Choosing moments to bound the energy of p-quaterphenyl in the Hubbard model

The molecule is C₂₄H₁₈, with the SMILES c1ccc(-c2ccc(-c3ccc(-c4ccccc4)cc3)cc2)cc1. Its 24 carbons, numbered in that order, have one π orbital each, and the 27 bonds are 1–2–…–18, 19–20, 21–22, 23–24, 1–24, 4–23, 5–22, 8–21, 9–20, 12–19 and 13–18. The Hamiltonian is H = −t Σ hᵢⱼ + U Σ nᵢ↑nᵢ↓, where hᵢⱼ = Σσ (c†ᵢσ cⱼσ + h.c.) hops along a bond. Here t = 1 and U = 1.5, so energies are in units of t.

E₀ is the lowest energy of this finite lattice model with 24 π electrons. Which of 10 families of constraints raise a lower bound on it most cheaply?

Bounds are rounded outwards (lower ones down, upper ones up), and in the table of candidates, shares between 1.5% and 2% are rounded down. Unless stated otherwise, gaps and percentages come from the printed numbers.

The Hückel levels are ±2.375, ±2.259, ±2.072, ±1.820, ±1.515, ±1.175, ±1 (four times), ±0.828 and ±0.536, so 24 free electrons close a shell below a gap of 1.072, at a total of −33.16. With the interaction, the best determinant found gives E₀ ≤ −24.1617, and a matrix-product state of bond dimension 200 gives E₀ ≤ −25.0325. Their difference, 0.8708, serves as the correlation energy.

A ground state makes the matrix ⟨A†B⟩ positive semidefinite for A, B in any list of operators, and has ⟨A†(Σnᵢ − 24)⟩ = 0, so the least ⟨H⟩ under these conditions is a lower bound. The first list has 1, cᵢσ, nᵢ, nᵢ↑nᵢ↓, cᵢ↑cᵢ↓, the spins Sᵢ and their adjoints. Averaging over spin rotations, particle–hole conjugation and the 32 permutations of the atoms that preserve H leaves 326 unknown moments, and the bound is −33.1618, which up to rounding is no better than dropping the interaction. No state has the optimal moments found. They make atom 4 empty, single and double with probabilities p₀ = 0.000, p₁ = 1.000 and p₂ = 0.000, for which Cauchy–Schwarz limits √(⟨h₃₄⟩² + ⟨h₄₅⟩² + ⟨h₄,₂₃⟩²) to √(8p₁)(√p₀ + √p₂) = 0.00, yet they have √(1.233² + 0.750² + 1.233²) = 1.90.

At atom 4 the equations of motion are
  [c₄↑, H] = −c₃↑ − c₅↑ − c₂₃↑ + 1.5n₄↓c₄↑,
  [n₄↓c₄↑, H] = 1.5n₄↓c₄↑ − (n₄↓c₃↑ − S⁻₄c₃↓ + c†₃↓c₄↑c₄↓) − (n₄↓c₅↑ − S⁻₄c₅↓ + c†₅↓c₄↑c₄↓) − (n₄↓c₂₃↑ − S⁻₄c₂₃↓ + c†₂₃↓c₄↑c₄↓).
They suggest some of these 10 candidates, each taken together with adjoints, spin-rotated images and i ↔ j:
- Hubbard operators: nᵢ↓cᵢ↑ on the 24 atoms
- bond hops: c†ᵢσ cⱼσ′ on the 27 bonds
- bond pairs: cᵢσ cⱼσ′ on the 27 bonds
- spin-dressed electrons: Sᶻᵢcⱼ↑ + S⁻ᵢcⱼ↓ on the 27 bonds
- charge-dressed electrons: nᵢcⱼ↑ on the 27 bonds
- exchange operators: Sᵢ·Sⱼ on the 27 bonds
- assisted hops: Σσ (nᵢ,−σ − ½)c†ᵢσ cⱼσ on the 27 bonds
- distant spin dressings: Sᶻᵢcₖ↑ + S⁻ᵢcₖ↓ on the 36 pairs i, k two bonds apart
- distant pairs: cᵢσ cₖσ′ on the 36 pairs i, k two bonds apart
- two-site density matrices: ρ ⪰ 0 on the 27 bonds

Each round tries every candidate left. The table gives the share of the remaining gap that it closes, and in brackets the moments that it adds. Of those that close at least 2% and a third of the round's largest share, the best per added moment is kept. A row ends when its family is kept. We stop after six rounds. Figures for sets whose bounds aren't printed use unrounded values.

candidate | round 1 | round 2 | round 3 | round 4 | round 5 | round 6
Hubbard operators | 93% (98)
bond hops | 80% (378) | 0% (378) | 1.8% (367) | 4% (349) | 3% (338)
bond pairs | 40% (136) | 0% (136) | 0% (125) | 0% (125) | 0% (114) | 0.1% (114)
spin-dressed electrons | 0% (248) | 54% (357)
charge-dressed electrons | 54% (248) | 25% (357) | 6% (567) | 11% (813)
exchange operators | 0% (185) | 0% (185) | 0% (185) | 0% (185) | 0% (185) | 0% (290)
assisted hops | 36% (742) | 0% (734) | 0% (734) | 0% (734) | 0% (687) | 7% (676)
distant spin dressings | 0% (342) | 22% (486) | 33% (774)
distant pairs | 0% (408) | 0% (390) | 0% (390) | 0% (370) | 0% (370) | <0.1% (329)
two-site density matrices | 27% (8) | 0% (0) | 0% (0) | 0% (0) | 0% (0) | 0.3% (0)

round | added | moments | largest block | seconds for the kept set | E₀ ≥ | gap/correlation energy
1 | Hubbard operators | 424 | 16 | 0.2 | −25.5766 | 62%
2 | spin-dressed electrons | 781 | 31 | 0.6 | −25.2822 | 29%
3 | distant spin dressings | 1555 | 49 | 2.8 | −25.2007 | 19%
4 | charge-dressed electrons | 2368 | 64 | 9.3 | −25.1814 | 17%
5 | bond hops | 2706 | 64 | 14 | −25.1776 | 17%
6 | assisted hops | 3382 | 64 | 22 | −25.1668 | 15%

The spin-dressed electrons work together with the Hubbard operators: they raise the bound by under 0.001 in round 1, but by 0.2944 in round 2. Once the Hubbard operators are in, the gain from bond hops falls from 6.498 to under 0.001. Leaving one family out of the final set multiplies its gap by 4.2 (Hubbard operators), 1.90 (spin-dressed electrons), 1.64 (distant spin dressings), 1.14 (charge-dressed electrons), 1.11 (bond hops) and 1.08 (assisted hops).

Here are some uncertified moments of the optima found, beside the symmetry-averaged trial state's. Spin correlations are left out where the energy needn't fix them yet.

moment | round 1 | round 2 | round 6 | trial state
⟨n₁↑n₁↓⟩ | 0.172 | 0.187 | 0.192 | 0.199
⟨n₂↑n₂↓⟩ | 0.177 | 0.189 | 0.192 | 0.199
⟨n₃↑n₃↓⟩ | 0.170 | 0.185 | 0.191 | 0.199
⟨n₄↑n₄↓⟩ | 0.183 | 0.199 | 0.203 | 0.208
⟨n₅↑n₅↓⟩ | 0.179 | 0.197 | 0.201 | 0.208
⟨n₆↑n₆↓⟩ | 0.171 | 0.186 | 0.191 | 0.199
⟨n₇↑n₇↓⟩ | 0.171 | 0.186 | 0.191 | 0.199
⟨h₁₂⟩ | 1.263 | 1.273 | 1.275 | 1.282
⟨h₂₃⟩ | 1.303 | 1.311 | 1.309 | 1.313
⟨h₃₄⟩ | 1.169 | 1.186 | 1.194 | 1.205
⟨h₄₅⟩ | 0.781 | 0.765 | 0.753 | 0.731
⟨h₅₆⟩ | 1.155 | 1.172 | 1.179 | 1.193
⟨h₆₇⟩ | 1.332 | 1.337 | 1.335 | 1.336
⟨h₇₈⟩ | 1.152 | 1.169 | 1.176 | 1.191
⟨S₁·S₂⟩ | – | −0.230 | −0.221 | −0.215
⟨S₂·S₃⟩ | – | −0.242 | −0.233 | −0.226
⟨S₃·S₄⟩ | – | −0.200 | −0.189 | −0.186
⟨S₄·S₅⟩ | – | −0.097 | −0.074 | −0.063
⟨S₅·S₆⟩ | – | −0.198 | −0.186 | −0.183
⟨S₆·S₇⟩ | – | −0.253 | −0.243 | −0.234

With the multipliers checked in interval arithmetic, the families kept give −25.1668 ≤ E₀ ≤ −25.0325. For other values of U, here is the bracket with the first list and Hubbard operators, and the share of it that one more family closes.

U | 1 | 2 | 4 | 8 | 16
E₀ ≤ | −27.546 | −22.718 | −15.526 | −8.695 | −4.504
E₀ ≥ | −27.805 | −23.611 | −17.747 | −11.430 | −6.410
bond hops | 0% | 0% | 0% | 0% | 0%
bond pairs | 0% | 0% | 0% | 0% | 0%
spin-dressed electrons | 52% | 55% | 50% | 50% | 54%
charge-dressed electrons | 26% | 24% | 21% | 19% | 16%
exchange operators | 0% | 0% | 0% | 0% | 0%
assisted hops | 0% | 0% | 0% | 0% | 0%
distant spin dressings | 23% | 22% | 19% | 16% | 10%
distant pairs | 0% | 0% | 0% | 0% | 0%
two-site density matrices | 0% | 0% | 0% | 0% | 0%